Moment hierarchy for the spin-1 Heisenberg model on the dice lattice

Spins 1 sit on the infinite dice lattice (the dual of the tiling 3.6.3.6). Its 2D cell has three sites (A, B1, B2), and B1(1,0) is B1 shifted by (1,0) cells. Each cell's six bonds are equivalent, with J = 1: A–B1, A–B1(1,0), A–B1(0,1), A–B2, A–B2(−1,0), A–B2(0,−1).
H = Σ J Sᵢ·Sⱼ counts each bond once, with ħ = 1. Bound the ground-state energy per site, e.

Bounds and proved ranges are rounded outwards (lower ends down, upper ends up), and a tiny safety margin can shift even round values. Gaps and percentages come from the printed numbers.

Let c be the mean of ⟨S·S⟩ over the bonds. Then e = 2c. Squares give a first bound. Their four-spin terms cancel by S×S = iS, and an unbonded pair is given its extreme S·S.
Let S be A's spin, and L the sum over B1, B1(1,0), B1(0,1), B2, B2(−1,0), B2(0,−1). For U = −7S − L + iS×L and V = 7 + S·L,
  0 ≤ U†·U + V² = 147 + 39S·L + 3L².
On average S·L = 6c and L² ≤ 42, so 234c ≥ −273.
Multiplying by 0.008547 gives e ≥ −2.33334 + R, with the remainder R = 0.000002 c. Since c ≥ −2, R ≥ −0.00001. So e ≥ −2.3334.

Any state bounds e from above. These repeat a unit along the given cell vectors, perhaps with commuting or disjoint gates on top, so that interval arithmetic can evaluate them on the infinite lattice.
optimized unit | repeated by | e ≤
three unentangled spins | (1,0) (0,1) | −2 + 10⁻⁶
three spins with 6 commuting gates exp(−iθSᶻSᶻ), one a bond, in local axes | (1,0) (0,1) | −2.2341
two 10-site and one 1-site cluster | (3,−4) (1,1) | −2.1611
one 9-site cluster joined by three 3-site gates | (1,1) (1,−2) | −2.2460

The matrix ⟨P†Q⟩ over any list of operators is positive semidefinite in every state. A ground state averaged over symmetries keeps its energy, so entries can be equated under translations and 12 point operations, and many vanish or coincide by spin symmetries and time reversal. Optimizing over the remaining entries, or moments, is a semidefinite program, whose dual certificate is verified in interval arithmetic. Lists are centred on A and B1, with 1 included, and reach is the sum of an operator's sites' distances from the centre, in bonds. For example, with A, B1, B2 as sites 0 to 2, the matrix's real part, summed over components, includes
P \ Q | S₀ | S₁ | S₂ | iS₀×S₁ | iS₀×S₂
S₀ | 2 | c | c | −c | −c
S₁ | c | 2 | ⟨S₁·S₂⟩ | c | 0
S₂ | c | ⟨S₁·S₂⟩ | 2 | 0 | c
iS₀×S₁ | −c | c | 0 | 4 − c − ⟨(S₀·S₁)²⟩ | 2⟨S₁·S₂⟩ − Re⟨(S₀·S₁)(S₀·S₂)⟩
iS₀×S₂ | −c | 0 | c | 2⟨S₁·S₂⟩ − Re⟨(S₀·S₁)(S₀·S₂)⟩ | 4 − c − ⟨(S₀·S₂)²⟩

rung | operators added (how many at each centre) | moments | e ≥ | relative gap to −2.2460 | seconds
1 | Sᵢ to reach 1 (7+4) | 5 | −4.0001 | 78% | <0.1
2 | Sᵢ to reach 6 (91+100) | 75 | −4.0001 | 78% | 0.1
3 | Sᵢ·Sⱼ on bonds to reach 5 (42+39) | 123 | −4.0001 | 78% | 0.2
4 | Sᵢ×Sⱼ on bonds to reach 7 (72+72) | 282 | −2.3889 | 6.4% | 0.8
5 | rank-2 SᵢSⱼ on bonds to reach 5 (42+39) | 282 | −2.3889 | 6.4% | 1
6 | products of spins two steps apart to reach 2 (63+45) | 642 | −2.2904 | 2.0% | 2
7 | three-spin products to reach 3 (108+72) | 1383 | −2.2836 | 1.7% | 5
8 | Sᵢ·Sⱼ on bonds to reach 15 (288+288); Sᵢ×Sⱼ on bonds to reach 11 (162+162); rank-2 SᵢSⱼ on bonds to reach 15 (288+288); products of spins two steps apart to reach 6 (387+405); three-spin products to reach 4 (132+84) | 4905 | −2.2804 | 1.5% | 200
Rank 2 is the symmetric traceless part of the tensor product, and pairs two steps apart get all three products. Three-spin products live on connected triples, as Sᵢ(Sⱼ·Sₖ) and Sᵢ·(Sⱼ×Sₖ). The levels of a six-arm star require 6c ≥ −7, but rungs 1, 2, 3, 4 and 5 have −12.000, −12.000, −12.000, −7.167 and −7.167. Rung 6 has −6.871.

Starting from rung 7's −2.2836, each group of operators is either dropped or extended by one shell, and the extensions' gains were used to choose rung 8:
operators | e ≥ if dropped | next reach (how many) | moments | e ≥ if extended
Sᵢ | −2.3259 | 7 (133+121) | 1582 | −2.2836
Sᵢ·Sⱼ on bonds | −2.2881 | 7 (72+72) | 1472 | −2.2836
Sᵢ×Sⱼ on bonds | −2.3852 | 9 (114+111) | 1601 | −2.2833
rank-2 SᵢSⱼ on bonds | −2.2836 | 7 (72+72) | 1472 | −2.2836
products of spins two steps apart | −2.2878 | 4 (207+180) | 1903 | −2.2819
three-spin products | −2.2904 | 4 (132+84) | 1550 | −2.2835
Dropping Sᵢ×Sⱼ on bonds costs most, 0.1016 or 270% of that rung's gap. Of the extensions that were run, that of products of spins two steps apart gains most, 0.0017 or 4.5% of that rung's gap. Adding products of spins two steps apart gained 0.0985 at first, but only 0.0042 of that is lost by dropping them now.

Rung 8 raises the −2.3334 worked out above to −2.2804, with a separate certificate that isn't printed. So −2.2804 ≤ e ≤ −2.2460, which is 0.2460 to 0.2804 below the unentangled state's −2. Quantum Monte Carlo on 972 sites at temperature 1/20 gives an uncertified −2.2720 ± 0.0005, 24% of the way from the lower bound to the upper. Minimizing and maximizing a mean under rung 7 and e ≤ −2.2460 bounds it too.
symmetry-averaged mean | rung 8, uncertified | proved range
S·S on A–A(1,0) (2 steps) | 0.867 | 0.721 to 0.959
S·S on A–B1(1,1) (3 steps) | −0.869 | −1.015 to −0.690
S·S on A–B1(−1,0) (3 steps) | −0.854 | −0.987 to −0.661
S·S on A–A(1,1) (4 steps) | 0.790 | 0.507 to 0.989
S·S on A–A(2,0) (4 steps) | 0.781 | ≥ 0.453